Driven two-photon Jaynes–Cummings model with a Kerr term: lowest level of a sector

A doublet (σz = ±1, σ₊ = σ₋† = |↑⟩⟨↓|) couples to an untruncated oscillator a. In units of a's quantum,
H = a†a + 0.5σz + 0.5a†²a² + 0.4(a²σ₊ + a†²σ₋) + 0.25(σ₊ + σ₋).
Enclose the lowest energy E among the states that H connects to |0,↓⟩ (no quanta).

Bounds are rounded outwards (lower ones down, upper ones up). Gaps, misses and percentage errors come from the printed numbers.

a²σ₊ annihilates |0,↓⟩, and σ₊ and a†²σ₋ alternately generate |0,↓⟩, |0,↑⟩, |2,↓⟩, |2,↑⟩, |4,↓⟩, …. In this chain d(n) = ⟨n|H|n⟩ and β(n) = ⟨n−1|H|n⟩², counting sites from 0.
|2j,↓⟩: d(2j) = 2j − 0.5 + 0.5(2j)(2j−1) = 2j² + j − 0.5, β(2j) = 0.16(2j)(2j−1).
|2j,↑⟩: d(2j+1) = 2j + 0.5 + 0.5(2j)(2j−1) = 2j² + j + 0.5, β(2j+1) = 0.0625.
Thus d = −0.5, 0.5, 2.5, 3.5, 9.5, 10.5, 20.5, 21.5, … and β = 0, 0.0625, 0.32, 0.0625, 1.92, 0.0625, 4.8, 0.0625, ….

For any weight q > 0, a link can lower the energy by at most qψ(n)² + (β/q)ψ(n−1)², by a completed square. So H ≥ diag R, with R(n) = d(n) − q(n) − β(n+1)/q(n+1) and q(0) = 0. The weights q(2j) = 0.625(2j) and q(2j+1) = 0.625 give
R(2j) = 2j² + j − 0.5 − 0.625(2j) − 0.1 = 2j² − 0.25j − 0.6,
R(2j+1) = 2j² + j + 0.5 − 0.625 − 0.256(2j+1) = 2j² + 0.488j − 0.381.
So R = −0.6, −0.381, 1.15, 2.107, 6.9, … and E ≥ R(0) = −0.6.

Now keep sites 0 to 3 exact. For the tail, q(2j) = 1.25(2j) and q(2j+1) = 1.25 give
R(2j) = 2j² + j − 0.5 − 1.25(2j) − 0.05 = 2j² − 1.5j − 0.55,
R(2j+1) = 2j² + j + 0.5 − 1.25 − 0.128(2j+1) = 2j² + 0.744j − 0.878.
Beyond site 3, R(n) ≥ R(4) = 4.45 ≥ x = −0.5652, so there the pivots of H − x, eliminated inwards by p(n) = d(n) − x − β(n+1)/p(n+1), are at least q(n). From q(4) = 5, rounding down:
p(3): 4.0652 − 1.92/5 → 3.6812
p(2): 3.0652 − 0.0625/3.6812 → 3.0482
p(1): 1.0652 − 0.32/3.0482 → 0.9602
p(0): 0.0652 − 0.0625/0.9602 → 0.0001
All are positive, so E ≥ −0.5652. The state ψ = (20, −5, 1) has Σψ² = 426 and Σdψ² = −200 + 12.5 + 2.5 = −185, and the links subtract 2(100√0.0625 + 5√0.32) ≥ 55.656, so ⟨H⟩ ≤ (−185 − 55.656)/426 ≤ −0.5649.

The coupling lowers the level by S = d(0) − E ≈ 0.0651. Each row is a separate certificate, whose pivots keep more digits than the worked ones.
last site kept | lower (pivots) | upper (chain cut there) | gap/S | time
1 | −0.5666 | −0.5590 | 0.12 | 3 ms
2 | −0.56517 | −0.56505 | 0.0018 | 3 ms
3 | −0.5650965 | −0.5650929 | 5.5e-5 | 3 ms
4 | −0.5650946221 | −0.5650946133 | 1.4e-7 | 3 ms

The bound −0.6 misses by 54% of S, of which 51% is ⟨R⟩ − R(0) and 49% the dropped squares. Uncertified, ⟨a†a⟩ ≈ 0.00438 and ⟨σz⟩ ≈ −0.873.

Second-order perturbation theory about site 0 gives −0.5 − 0.0625/1 ≈ −0.56250, which is too high by 4.0% of S. Fourth order adds (0.0625/1²)(0.0625/1 − 0.32/3) ≈ −0.00276, and the sum, −0.56526, is too low by 0.25% of S.

With the couplings scaled by λ, new round weights, and the miss and S taken from each row's upper bound:
λ | bound from the least R | E | its miss/S
0.25 | −0.50625 | [−0.50392, −0.50391] | 60%
0.5 | −0.52500 | [−0.51580, −0.51579] | 58%
1.5 | −0.6875 | [−0.6527, −0.6526] | 23%
2 | −0.8125 | [−0.7828, −0.7827] | 11%
3 | −1.2500 | [−1.1684, −1.1683] | 12%